Stability against breakup of charges (−1, −3, +3, +1) of masses (10, 5, 1.5, 1)

Four point charges move in continuous three-dimensional space, with H = Σ pᵢ²/2mᵢ + Σᵢ<ⱼ qᵢqⱼ/rᵢⱼ and ħ = 1. Particles 1 to 4 have charges −1, −3, +3, +1 and masses 10, 5, 1.5, 1. E is the bottom of the spectrum, at zero total momentum. Labels such as 13 name groups of particles. Is there a bound state, and by how much?

All bounds are rounded outwards (lower ones down, upper ones up). Percentages come from the printed numbers and, except the first trial function's, are rounded down.

By the HVZ theorem the continuum starts at the lowest breakup into two fragments. A trial energy proves binding only against lower bounds on those. A fragment with no attraction counts as 0, and a pair with attraction −g/r and ν = 1/mᵢ + 1/mⱼ has −g²/(2ν). Triples are bounded below by a verified local energy (Barta) or by their pairs. Upper bounds come from Gaussians or from their own breakups. Rounded outwards:
13: g = 3, ν = 23/30, energy [−5.86957, −5.86956]
14: g = 1, ν = 1.1, energy [−0.45455, −0.45454]
23: g = 9, ν = 13/15, energy [−46.73077, −46.73076]
24: g = 3, ν = 1.2, energy −3.75
123: [−46.81856, −46.73076], not shown to be below its pair 23
124: [−3.75728, −3.75000], not shown to be below its pair 24
134: [−5.87864, −5.86956], not shown to be below its pair 13
234: [−46.81984, −46.73076], not shown to be below its pair 23

The breakups are:
fragments | their charges | energy
14 + 23 | 0, 0 | [−47.18532, −47.18530]
234 + 1 | +1, −1 | [−46.81984, −46.73076]
123 + 4 | −1, +1 | [−46.81856, −46.73076]
13 + 24 | +2, −2 | [−9.61957, −9.61956]
134 + 2 | +3, −3 | [−5.87864, −5.86956]
124 + 3 | −3, +3 | [−3.75728, −3.75000]
12 + 34 | −4, +4 | 0
The lowest is 14 + 23.

A first trial function is exp(−Σ aᵢⱼrᵢⱼ²), with a₁₃ = 0.029, a₁₄ = 0.23, a₂₃ = 31, a₂₄ = 0.012 and the rest zero. Its kinetic energy is (3/2)Σaν ≈ (3/2)(0.029 × 23/30 + 0.23 × 1.1 + 31 × 13/15 + 0.012 × 1.2) ≈ 40.7. Each ⟨1/r⟩ is √(8/(πΩ)), where Ω is the pair's resistance in a network of conductances aᵢⱼ: Ω₁₂ = 24.77, Ω₁₃ = 24.75, Ω₁₄ = 4.193, Ω₂₃ = 0.03225, Ω₂₄ = 26.50, Ω₃₄ = 26.49. The potential energy is 3 × 0.3206 − 3 × 0.3208 − 0.7793 − 9 × 8.886 − 3 × 0.3100 + 3 × 0.3100 ≈ −80.8. The total, about −40.1, is 15% short of −47.18532.

Sums of such Gaussians, with every aᵢⱼ locally optimized as a random search adds terms, under a growing cap on their widths, give in ball arithmetic the upper bounds U. Margins are relative, and rounded down.
Gaussians | U | margin below −47.18532 | seconds
1 | −40.051 | −15.2% | 0.09
3 | −46.833 | −0.747% | 0.4
8 | −47.148 | −0.0791% | 0.9
20 | −47.18122 | −0.00869% | 1.9
60 | −47.18352 | −0.00382% | 4.0
200 | −47.18438 | −0.00200% | 13
With one Gaussian, this search's gain over the function above is lost in the rounding.

The best U stays 9.2×10⁻⁴ above the fragments' upper bound, with ⟨r₃₄⟩ = 31 in the last trial state. So no binding is found, though these bounds don't exclude it. A separate splitting of H into triples gives E ≥ −47.35, so the binding energy is at most 0.165.